¹⁹³Pb in the i13/2–p3/2–f5/2–p1/2 shell model with a contact force

¹⁹³Pb is modelled as eleven neutrons outside an inert ¹⁸²Pb core, in the finite basis of the orbits 0i13/2, 2p3/2, 1f5/2 and 2p1/2 at ε = 0, 0.7, 1 and 1.6 MeV. They interact only through the contact force −C b³ δ(r₁ − r₂), for oscillator orbitals of length b, with C = 80 MeV. Bound the ground-state energy E, the lowest of 374,785 levels.

Bounds are rounded outwards (lower ones down, upper ones up). Gaps come from the printed numbers.

Some diagonal elements of the interaction V, in MeV:
i13/2–i13/2, J = 0, 2, 4, 6, 8, 10, 12: −3.76, −0.93, −0.50, −0.33, −0.22, −0.15, −0.09
i13/2–p3/2, J = 5…8: −0.48, 0, −0.16, 0
i13/2–f5/2, J = 4…9: 0, −0.10, 0, −0.20, 0, −0.51
p3/2–p3/2, J = 0, 2: −2.32, −0.46
p3/2–f5/2, J = 1…4: 0, −0.15, 0, −0.49
f5/2–f5/2, J = 0, 2, 4: −2.07, −0.47, −0.20
Between J = 0 pairs in i13/2, p3/2, f5/2, p1/2, V ≈ [−3.76, −1.02, −1.49, −0.72; −1.02, −2.32, −1.05, −1.64; −1.49, −1.05, −2.07, −0.74; −0.72, −1.64, −0.74, −1.16].

Average over all determinants of (i13/2)¹¹. Pair counts times means of the unrounded V are 55·(−0.289) for i13/2–i13/2. With Σε = 0, this centroid gives E ≤ −15.89.

H is the sum over 55 pairs of V + (ε₁ + ε₂)/10, whose lowest eigenvalues are at least −5.778 (J = 0⁺), −2.247 (J = 0⁺), −1.801 (J = 2⁺), −0.883 (J = 0⁺) and −0.824 (J = 2⁺). So E ≥ 55·(−5.778) ≥ −317.79. By Sasaki's bound one pair state holds at most (11 − 1)/2 = 5 pairs, so filling the multiplets gives E ≥ 5·(−5.778) + 5·(−2.247) + 25·(−1.801) + 5·(−0.883) + 15·(−0.824) ≥ −101.93.

Minimizing ⟨H⟩ over two-body density matrices that obey necessary conditions gives a lower bound. Coupled to good angular momentum, the matrix has 67 entries. D, Q and G require ⟨O†O⟩ ≥ 0 for O = aa, a†a† and a†a, and T1 and T2 require ⟨O†O + OO†⟩ ≥ 0 for a†a†a† and a†a†a, in blocks labelled by the rank and parity of O. Where a row's optimum clearly violates a block not yet imposed, one is named.
conditions | blocks, largest size | E ≥ | gap | violated eigenvalue | time
D | 15, 6 | −317.75 | 3280% | G(1⁺): −5.5 | 30 ms
DQ | 30, 6 | −316.99 | 3272% | G(1⁺): −4.5 | 40 ms
DG | 35, 9 | −27.63 | 31% | T2(11/2⁺): −0.19 | 70 ms
DQG | 50, 9 | −27.63 | 31% | T2(11/2⁺): −0.19 | 80 ms
+T1 | 80, 16 | −27.63 | 31% | T2(11/2⁺): −0.14 | 0.2 s
+T2 | 115, 50 | −27.54 | 30% | – | 1 s
From above, Hartree–Fock (0.1 s) gives −16.80 and diagonalization in the better parity sector (187,318 states, 7 s) gives −24.82. So −27.54 ≤ E ≤ −24.82 MeV, with the lower bound from the +T2 row, whose own certificate isn't printed. Gaps to that upper bound are shares of 8.93 MeV, the trial state's gain below the centroid.

In the trial state, the DQG certificate's squares make up its gap of 2.81 MeV (G 99%, D 1%). Of its 20 G blocks, these matter most. Listed, from unrounded values, are the lowest eigenvalue at the DQ optimum, the MeV lost if the block is dropped, its squares' value in the trial state, and the main transitions in its leading square.
block | eigenvalue | loss | value | transitions
(1⁺) | −4.50 | 9.6 | 0.37 | 48% i13/2→i13/2, 20% p3/2→p3/2, 9% f5/2→p3/2
(9⁺) | −3.63 | 1.4 | 0.18 | 100% i13/2→i13/2
(3⁺) | −4.50 | 1.3 | 0.58 | 76% i13/2→i13/2, 13% p3/2→p3/2
(4⁻) | −3.58 | 0.025 | 0.21 | 67% f5/2→i13/2, 33% i13/2→f5/2
(5⁻) | −4.04 | 0.014 | 0.25 | 45% p3/2→i13/2, 32% i13/2→p3/2, 17% f5/2→i13/2
(2⁺) | −4.50 | 0.010 | 0.02 | 53% p1/2→p3/2, 33% p3/2→p1/2, 9% f5/2→p3/2
(7⁻) | −4.04 | 0.0090 | 0.22 | 37% p1/2→i13/2, 20% p3/2→i13/2, 14% i13/2→p1/2
(6⁻) | −4.04 | 0.0066 | 0.15 | 67% f5/2→i13/2, 23% i13/2→f5/2, 5% p1/2→i13/2

The orbits' occupations (uncertified), and the number of pairs in the fullest J = 0 state, with I the total spin:
optimum | i13/2 | p3/2 | f5/2 | p1/2 | pairs | ⟨I²⟩
DQ | 5.65 | 2.00 | 2.35 | 1.00 | 55.00 | −2737.4
DQG | 7.29 | 1.60 | 1.58 | 0.53 | 3.44 | 0.0
+T1 | 7.29 | 1.60 | 1.58 | 0.53 | 3.44 | 0.0
+T2 | 7.09 | 1.66 | 1.68 | 0.57 | 3.49 | 0.0
Hartree–Fock | 11.00 | 0 | 0 | 0 | 0.71 | 47.6
diagonalization | 7.18 | 1.65 | 1.61 | 0.56 | 2.95 | 48.8
The +T2 optimum is still no state, as an odd number of nucleons has ⟨I²⟩ ≥ 3/4.

With ⟨H⟩ ≤ −24.82 added, the last rung proves that the lowest state has, on average, 4.00 to 10.06 nucleons in i13/2, 0.06 to 3.61 in p3/2, 0.06 to 4.04 in f5/2 and 0.00 to 1.86 in p1/2. So i13/2 holds at least 0.94 fewer than the 11 of simple filling.